A particle in a wavy disc with the harmonics 2 and 6

A hard wall follows (ρ cos t, ρ sin t), with ρ = 1 + 0.2 cos 2t − 0.02 cos 6t. Bound the lowest eigenvalue λ of the continuum −∇² inside.

Bounds, including those on the sums u and v, are rounded outwards (lower ones down, upper ones up). Percentages come from the printed bounds.

The area is 1.0202π, so Faber–Krahn gives λ ≥ 5.668. In polar coordinates, these two sums solve −∇²ψ = k²ψ exactly, for k = 2.44 and 2.5:

u = J₀(2.44r) + 0.58 J₂(2.44r) cos 2θ − 0.4 J₄(2.44r) cos 4θ − 1.4 J₆(2.44r) cos 6θ
v = J₀(2.5r) + 0.62 J₂(2.5r) cos 2θ − 0.47 J₄(2.5r) cos 4θ − 0.55 J₆(2.5r) cos 6θ

Along the part of the wall that symmetry doesn't repeat, with each term rounded to three decimals and left out if that gives zero:

t | r | u on the wall | v on the wall
0° | 1.180 | −0.216 + 0.280 − 0.047 − 0.013 = 0.004 | −0.243 + 0.301 − 0.059 − 0.006 = −0.007
7.5° | 1.179 | −0.216 + 0.270 − 0.040 − 0.009 = 0.005 | −0.242 + 0.290 − 0.051 − 0.004 = −0.007
15° | 1.173 | −0.210 + 0.242 − 0.023 = 0.009 | −0.237 + 0.260 − 0.029 = −0.006
22.5° | 1.156 | −0.193 + 0.196 + 0.008 = 0.011 | −0.220 + 0.212 + 0.004 = −0.004
30° | 1.120 | −0.157 + 0.137 + 0.020 + 0.010 = 0.010 | −0.185 + 0.148 + 0.025 + 0.004 = −0.008
37.5° | 1.066 | −0.097 + 0.069 + 0.029 + 0.005 = 0.006 | −0.127 + 0.075 + 0.037 + 0.002 = −0.013
45° | 1.000 | −0.018 + 0.027 = 0.009 | −0.048 + 0.035 = −0.013
52.5° | 0.934 | 0.067 − 0.062 + 0.019 − 0.002 = 0.022 | 0.037 − 0.067 + 0.024 − 0.001 = −0.007
60° | 0.880 | 0.140 − 0.111 + 0.009 − 0.003 = 0.035 | 0.110 − 0.122 + 0.011 − 0.001 = −0.002
67.5° | 0.844 | 0.189 − 0.150 − 0.001 = 0.038 | 0.160 − 0.165 − 0.001 = −0.006
75° | 0.827 | 0.214 − 0.179 − 0.007 = 0.028 | 0.185 − 0.197 − 0.009 = −0.021
82.5° | 0.821 | 0.222 − 0.198 − 0.012 + 0.001 = 0.013 | 0.194 − 0.218 − 0.015 + 0.001 = −0.038
90° | 0.820 | 0.223 − 0.205 − 0.014 + 0.002 = 0.006 | 0.195 − 0.226 − 0.017 + 0.001 = −0.047

A fine grid with a bound on the second derivative proves u ≥ 0.0039 and v ≤ −0.0017 on the whole wall. As v(0) = 1, a nodal domain of v lies inside, so λ ≤ 2.5² = 6.25. If u were negative somewhere inside, that nodal domain would have the level 2.44², and so by Faber–Krahn an area of at least 0.9713π. For r ≤ 0.25, |Jₘ(x)| ≤ (x/2)ᵐ/m! gives u ≥ J₀(0.61) − 0.028 > 0. The remaining area 0.9577π is too small. So u is positive, and by Barta λ ≥ 2.44² = 5.9536. Linear programs for the coefficients, which must leave a margin for the gaps in the grid, give:

highest order | lower | upper | gap/upper | time
0 | 4.15 | 8.61 | 52% | 0.3 s
2 | 5.77 | 6.44 | 10% | 0.4 s
4 | 5.98 | 6.23 | 4.0% | 0.4 s
8 | 6.04 | 6.20 | 2.6% | 0.6 s
14 | 6.113 | 6.128 | 0.24% | 0.8 s
22 | 6.1181 | 6.1234 | 0.087% | 1.1 s
34 | 6.1187 | 6.1228 | 0.067% | 1.6 s

The best lower bound, 6.1187, beats Faber–Krahn by 8.0%.